Bosons at fillings 1, 2 and 10 of the lowest Landau level, with bare Coulomb repulsion and a contact force

Spinless bosons on the infinite plane are confined to the lowest Landau level, with ν particles per flux quantum. Lengths are in magnetic lengths. The pair potential is v(r) = 2 × 1/r, with transform v̂(k) = 2 × 2π/k. A contact force adds the pseudopotential V₀ = 1. We bound ε, the least interaction energy per particle less the uniform mean field, in this projected model.

Bounds are rounded outwards: lower ones and their terms down, and upper ones (the trial states' energies) up. Gaps and percentages come from the printed numbers.

The guiding centres Rⱼ have a structure factor s = ⟨|Σⱼ exp(ik·Rⱼ)|²⟩/N ≥ 0, averaged over angles and without the mean density's peak. Write x = k² and [f] = ∫s f exp(−x/2) dx. A particle has on average aₘ = 2ν − 2(−1)ᵐ + [Lₘ] ≥ 0 partners of relative angular momentum m, with Laguerre's Lₘ(x). The statistics make aₘ = 0 for odd m. With U = 1 + v̂/(4π), ε = ε₀ + [U]/2, where ε₀ = −½∫U exp(−x/2) dx = −2.254, rounded down. Since s ≥ 0, any W ≤ U has [W] ≤ [U]. A certificate is a W whose moment the constraints bound from below. Interval arithmetic proves each inequality for all x > 0.

ν = 1.
W = −0.248L₁ + 0.034L₃ = −0.214 + 0.146x + 0.102x²/2 − 0.034x³/6 ≤ U

x | 0.5 | 1 | 2 | 4 | 7.4 | 10 | 15
U | 2.414 | 2.000 | 1.707 | 1.500 | 1.368 | 1.316 | 1.258
W | −0.129 | −0.023 | 0.237 | 0.823 | 1.363 | 0.679 | −5.674

So [W] = 0.428 + 0.428ν, and ε ≥ −2.254 + 0.428 = −1.826.

ν = 2. Use the same certificate.

So [W] = 0.428 + 0.428ν, and ε ≥ −2.254 + 0.642 = −1.612.

ν = 10. Use the same certificate.

So [W] = 0.428 + 0.428ν, and ε ≥ −2.254 + 2.354 = 0.100.

From above, a condensate with one vortex in each cell of area 2π has ε = νΣU(G²) exp(−G²/2), over nonzero reciprocal vectors. The triangular lattice's first shells, of six each, have G² = 4π/√3 times 1, 3 and 4, where U = 1.371, 1.214 and 1.186. The table sums all shells, unrounded.

State | ν = 1 | ν = 2 | ν = 10
triangular vortex lattice | 0.22 | 0.44 | 2.19
square vortex lattice | 0.26 | 0.51 | 2.52

Optimized lower bounds follow, first from the pair constraints up to a given m, and last with one group of them left out.

Constraints | ν = 1 | ν = 2 | ν = 10 | Time
s ≥ 0 alone | −2.26 | −2.26 | −2.26 | –
m ≤ 1 | −2.26 | −2.26 | −2.26 | 0.03 s
m ≤ 3 | −1.83 | −1.61 | 0.10 | 0.05 s
m ≤ 5 | −1.77 | −1.56 | 0.18 | 0.06 s
m ≤ 7 | −1.77 | −1.56 | 0.18 | 0.1 s
m ≤ 11 | −1.76 | −1.55 | 0.20 | 0.1 s
m ≤ 15 | −1.76 | −1.55 | 0.20 | 0.2 s
m ≤ 19 | −1.76 | −1.55 | 0.20 | 0.1 s
m ≤ 19 without the statistics' zeros | −2.26 | −2.26 | −2.26 | –
m ≤ 19 without aₘ ≥ 0 | −1.82 | −1.60 | 0.15 | –

With gaps relative to |ε₀|:
At ν = 1, −1.76 ≤ ε ≤ 0.22 (88%).
At ν = 2, −1.55 ≤ ε ≤ 0.44 (88%).
At ν = 10, 0.20 ≤ ε ≤ 2.19 (88%).

The first amplitudes at the relaxations' optima are uncertified, and 0 means under 0.0005.

m | 0 | 2 | 4 | 6
pseudopotential Vₘ | 2.77 | 0.665 | 0.485 | 0.400
ν = 1: aₘ with pair constraints | 0.72 | 7.38 | 0 | 4.36
in the best trial state | 2.32 | 6.13 | 0 | 8.57
ν = 2: aₘ with pair constraints | 3.03 | 13.55 | 0 | 12.36
in the best trial state | 4.64 | 12.26 | 0 | 17.14
ν = 10: aₘ with pair constraints | 21.58 | 62.65 | 0 | 80.25
in the best trial state | 23.19 | 61.31 | 0 | 85.71